A moment bootstrap for the ionic t–V model on the edge-centred cubic lattice at n = 1/2

Spinless fermions move on an infinite three-dimensional lattice with sites A, B, C and D in each cell. Each cell's bonds, with the far end's cell offset in brackets, are A–B, A–C, A–D, B–A(1,0,0), C–A(0,1,0), D–A(0,0,1). Coordination numbers are 6 for A, and 2 for B, C and D.

  H = Σ_bonds [−t T_ij + V q_i q_j] + Σ_sites ε q_i,

with T_ij = c†_i c_j + h.c. and q_i = n_i − ½. Here t = 1 and V = −0.5; ε = −0.5 on A; ε = 0.5 on B, C and D. There are n = 1/2 fermions per site, or 2 per cell, and e is the ground-state energy per site. Which families of operators raise the lower bound on e most?

Bounds on e are rounded outwards (lower ones down, upper ones up), and a tiny safety margin can shift even round values. Gaps and percentages come from the rounded bounds.

For any operators O_a, the matrix ⟨O_a† O_b⟩ is positive semidefinite. The expectation values (moments) of a ground state averaged over the symmetries of H obey this. So the least energy of all symmetric moments that do, and that have the given density, is a lower bound, which a sum of squares certifies. Sites are named by position, so B100 is site B of cell (1,0,0). The equations of motion
  [c(A111), H] = −[c(B011) + c(C101) + c(D110) + c(B111) + c(C111) + c(D111)] − 0.5 c(A111) − 0.5 [q(B011) + q(C101) + q(D110) + q(B111) + q(C111) + q(D111)] c(A111),
  [c(B000), H] = −[c(A000) + c(A100)] + 0.5 c(B000) − 0.5 [q(A000) + q(A100)] c(B000)
suggest which O to try.

Positive density matrices on single bonds, kept throughout, give e ≥ −1.31251. At that optimum the amplitudes g = ⟨c†_i c_j⟩ around site A have Σg² = 6 × 0.500² ≈ 1.500, above Pauli's limit ⟨n⟩(1 − ⟨n⟩) = 0.500 × 0.500 ≈ 0.250. Operators are taken from windows: those of radius 0 to 4, counted in bonds, around the site A000 hold 1, 7, 13, 43 and 61 sites. Taking as O every c_i and c†_i in the largest window gives −0.64528. With windows of radius 0, 1, 2, 3 and 4 this bound is −1.31251, −0.65578, −0.65578, −0.64589 and −0.64528.

Upper bounds come from trial states. Uncorrelated sites, filled at random so as to minimize just the on-site terms, have energy −0.0625. A Hartree–Fock state in a doubled cell (densities that differ by up to 0.61 on equivalent sites) gives e ≤ −0.58354. Separate rods holding 5/6 of the bonds, in matrix-product states of bond dimension 50, give e ≤ −0.53045. Large domains of trial states with densities 1/4 and 3/4 give e ≤ −0.59093. A gap is the distance from a lower bound to −0.59093, relative to the energy −0.0625 + 0.59093 = 0.52843 gained over the uncorrelated sites.

Each round now tries every remaining family and keeps the best. One-site operators fill the window of radius 4, and the others that of radius 3, which has 42 bonds. Here a pair i, j is a bond; a triple i, j, k is any three connected sites; l is two bonds from i. Adjoints are included. The 7-site ρ is the density matrix of the sites B011 C101 D110 A111 B111 C111 D111. A ground state also has ⟨[H, O]⟩ = 0, which is tried for number-conserving O of low degree whose equation needs no new moments. Trials above a size limit were skipped. Each entry is the rise of the rounded lower bound, in percent of the distance 0.05435 from −0.64528 to the upper bound, and 0 stands for anything under 0.05.
family | new moments at first | round 1 | round 2 | round 3 | round 4
{n_i, c†_i c_j} | 138 | 0.1 | 4.7 | kept | kept
c_i c_j | 28 | 0 | 0 | 0 | 0
q_i c_j | 183 | 83.3 | kept | kept | kept
q_i q_j | 28 | 0 | 0 | 0.6 | kept
c_i c_j c_k | 134 | 0 | 0 | 0 | 0
c†_i c_l | 272 | 0 | 0 | not tried | not tried
7-site ρ | 79 | 62.6 | 0 | 0.3 | 0
⟨[H, O]⟩ = 0 | 0 | no equations | 0 | 0.4 | 0.4
Once q_i c_j is in, the gain from {n_i, c†_i c_j} grows from 0.1% to 4.7%. Once {n_i, c†_i c_j} is in, the gain from q_i q_j grows from 0% to 0.6%. Most of what 7-site ρ offered in round 1 is also supplied by q_i c_j.

In the ladder each row adds to those above it. The last columns are some uncertified means at one optimum. Sums and limits use their unrounded values.
added | moments | largest matrix | seconds for this solve alone | lower bound | gap | q_i on A | q_i on B, C and D | T_ij | q_i q_j | Σg² | Pauli's limit
bonds only | 4 | 2 | <0.1 | −1.31251 | 137% | 0.000 | 0.000 | 1.000 | −0.250 | 1.500 | 0.250
c_i | 43 | 61 | <0.1 | −0.64528 | 10% | 0.074 | −0.025 | 0.395 | 0.047 | 0.233 | 0.245
q_i c_j | 226 | 145 | 0.7 | −0.59998 | 1.7% | 0.088 | −0.029 | 0.381 | 0.009 | 0.217 | 0.242
{n_i, c†_i c_j} | 355 | 146 | 1 | −0.59741 | 1.2% | 0.092 | −0.031 | 0.381 | 0.003 | 0.218 | 0.242
q_i q_j | 458 | 188 | 2 | −0.59711 | 1.2% | 0.091 | −0.030 | 0.382 | 0.002 | 0.219 | 0.242
⟨[H, O]⟩ = 0 | 458 | 188 | 4 | −0.59689 | 1.1% | 0.089 | −0.030 | 0.382 | 0.002 | 0.219 | 0.242

From the bound −0.59689 after round 4, leaving out c_i costs 0.22553; q_i c_j costs 0.04821; {n_i, c†_i c_j} costs 0.00309; q_i q_j costs 0.00028; ⟨[H, O]⟩ = 0 costs 0.00022.

The gap 0.00596 of the best bound splits among the terms of H by the difference of their uncertified means:
term | coefficient per site | mean in the bound | in the best trial state | part of the gap
q_i on A | −0.125 | 0.08913 | 0.09089 | −0.0002
q_i on B, C and D | 0.375 | −0.02971 | −0.03030 | −0.0002
T_ij | −1.5 | 0.38224 | 0.38496 | −0.0041
q_i q_j | −0.75 | 0.00165 | −0.01231 | 0.0105

Result: −0.59689 ≤ e ≤ −0.59093, a gap of 1.1%. The best single-domain mean-field energy found, −0.58354, is too high by 0.00739 to 0.01335.